Model of an ion on its third red and first blue sidebands with a Stark term and a Kerr term: lowest level of a sector

A doublet (σz = ±1, σ₊ = σ₋† = |↑⟩⟨↓|) couples to an untruncated oscillator a. In units of a's quantum,
H = a†a + 0.1σz − 0.1σz a†a + 0.1a†²a² + 0.2(a³σ₊ + a†³σ₋) + (a†σ₊ + aσ₋).
Enclose the lowest energy E among the states that H connects to |0,↓⟩ (no quanta).

Bounds are rounded outwards (lower ones down, upper ones up). Gaps, misses and percentage errors come from the printed numbers.

a³σ₊ annihilates |0,↓⟩, and a†σ₊ and a†³σ₋ alternately generate |0,↓⟩, |1,↑⟩, |4,↓⟩, |5,↑⟩, |8,↓⟩, …. In this chain d(n) = ⟨n|H|n⟩ and β(n) = ⟨n−1|H|n⟩², counting sites from 0.
|4j,↓⟩: d(2j) = 4j − 0.1 + 0.1(4j) + 0.1(4j)(4j−1) = 1.6j² + 4j − 0.1, β(2j) = 0.04(4j)(4j−1)(4j−2).
|4j+1,↑⟩: d(2j+1) = (4j+1) + 0.1 − 0.1(4j+1) + 0.1(4j+1)(4j) = 1.6j² + 4j + 1, β(2j+1) = 4j+1.
Thus d = −0.1, 1, 5.5, 6.6, 14.3, 15.4, 26.3, 27.4, … and β = 0, 1, 0.96, 5, 13.44, 9, 52.8, 13, ….

For any weight q > 0, a link can lower the energy by at most qψ(n)² + (β/q)ψ(n−1)², by a completed square. So H ≥ diag R, with R(n) = d(n) − q(n) − β(n+1)/q(n+1) and q(0) = 0. The weights q(2j) = 0.1(4j)(4j−1) and q(2j+1) = 4j+1 give
R(2j) = 1.6j² + 4j − 0.1 − 0.1(4j)(4j−1) − 1 = 4.4j − 1.1,
R(2j+1) = 1.6j² + 4j + 1 − (4j+1) − 0.4(4j+2) = 1.6j² − 1.6j − 0.8.
So R = −1.1, −0.8, 3.3, −0.8, 7.7, … and E ≥ R(0) = −1.1.

Now keep sites 0 to 4 exact. For the tail, q(2j) = 0.1(4j)(4j−1) and q(2j+1) = 0.8(4j+1) give
R(2j) = 1.6j² + 4j − 0.1 − 0.1(4j)(4j−1) − 1.25 = 4.4j − 1.35,
R(2j+1) = 1.6j² + 4j + 1 − 0.8(4j+1) − 0.4(4j+2) = 1.6j² − 0.8j − 0.6.
Beyond site 4, R(n) ≥ R(5) = 4.2 ≥ x = −0.741, so there the pivots of H − x, eliminated inwards by p(n) = d(n) − x − β(n+1)/p(n+1), are at least q(n). From q(5) = 7.2, rounding down:
p(4): 15.041 − 9/7.2 → 13.791
p(3): 7.341 − 13.44/13.791 → 6.366
p(2): 6.241 − 5/6.366 → 5.455
p(1): 1.741 − 0.96/5.455 → 1.565
p(0): 0.641 − 1/1.565 → 0.002
All are positive, so E ≥ −0.741. The state ψ = (50, −32, 6, −2) has Σψ² = 3564 and Σdψ² = −250 + 1024 + 198 + 26.4 = 998.4, and the links subtract 2(1600√1 + 192√0.96 + 12√5) ≥ 3629.9, so ⟨H⟩ ≤ (998.4 − 3629.9)/3564 ≤ −0.738.

The coupling lowers the level by S = d(0) − E ≈ 0.640. Each row is a separate certificate, whose pivots keep more digits than the worked ones.
last site kept | lower (pivots) | upper (chain cut there) | gap/S | time
1 | −0.97 | −0.69 | 0.44 | 4 ms
2 | −0.745 | −0.733 | 0.019 | 4 ms
3 | −0.7418 | −0.7386 | 0.0050 | 6 ms
4 | −0.739570 | −0.739477 | 1.5e-4 | 4 ms
6 | −0.73952234 | −0.73952202 | 5.0e-7 | 4 ms
7 | −0.739522164 | −0.739522134 | 4.7e-8 | 6 ms

The bound −1.1 misses by 56% of S, of which 35% is ⟨R⟩ − R(0) and 65% the dropped squares. Uncertified, ⟨a†a⟩ ≈ 0.330 and ⟨σz⟩ ≈ −0.423.

Second-order perturbation theory about site 0 gives −0.1 − 1/1.1 ≈ −1.009, which is too low by 42% of S. Fourth order adds (1/1.1²)(1/1.1 − 0.96/5.6) ≈ 0.610, and the sum, −0.399, is too high by 53% of S.

With the couplings scaled by λ, new round weights, and the miss and S taken from each row's upper bound:
λ | bound from the least R | E | its miss/S
0.25 | −0.16250 | [−0.15464, −0.15463] | 14%
0.5 | −0.3500 | [−0.2991, −0.2990] | 26%
1.5 | −3.10 | [−1.31, −1.30] | 150%
2 | −6.36 | [−2.16, −2.15] | 205%
3 | −29.0 | [−10.7, −10.6] | 175%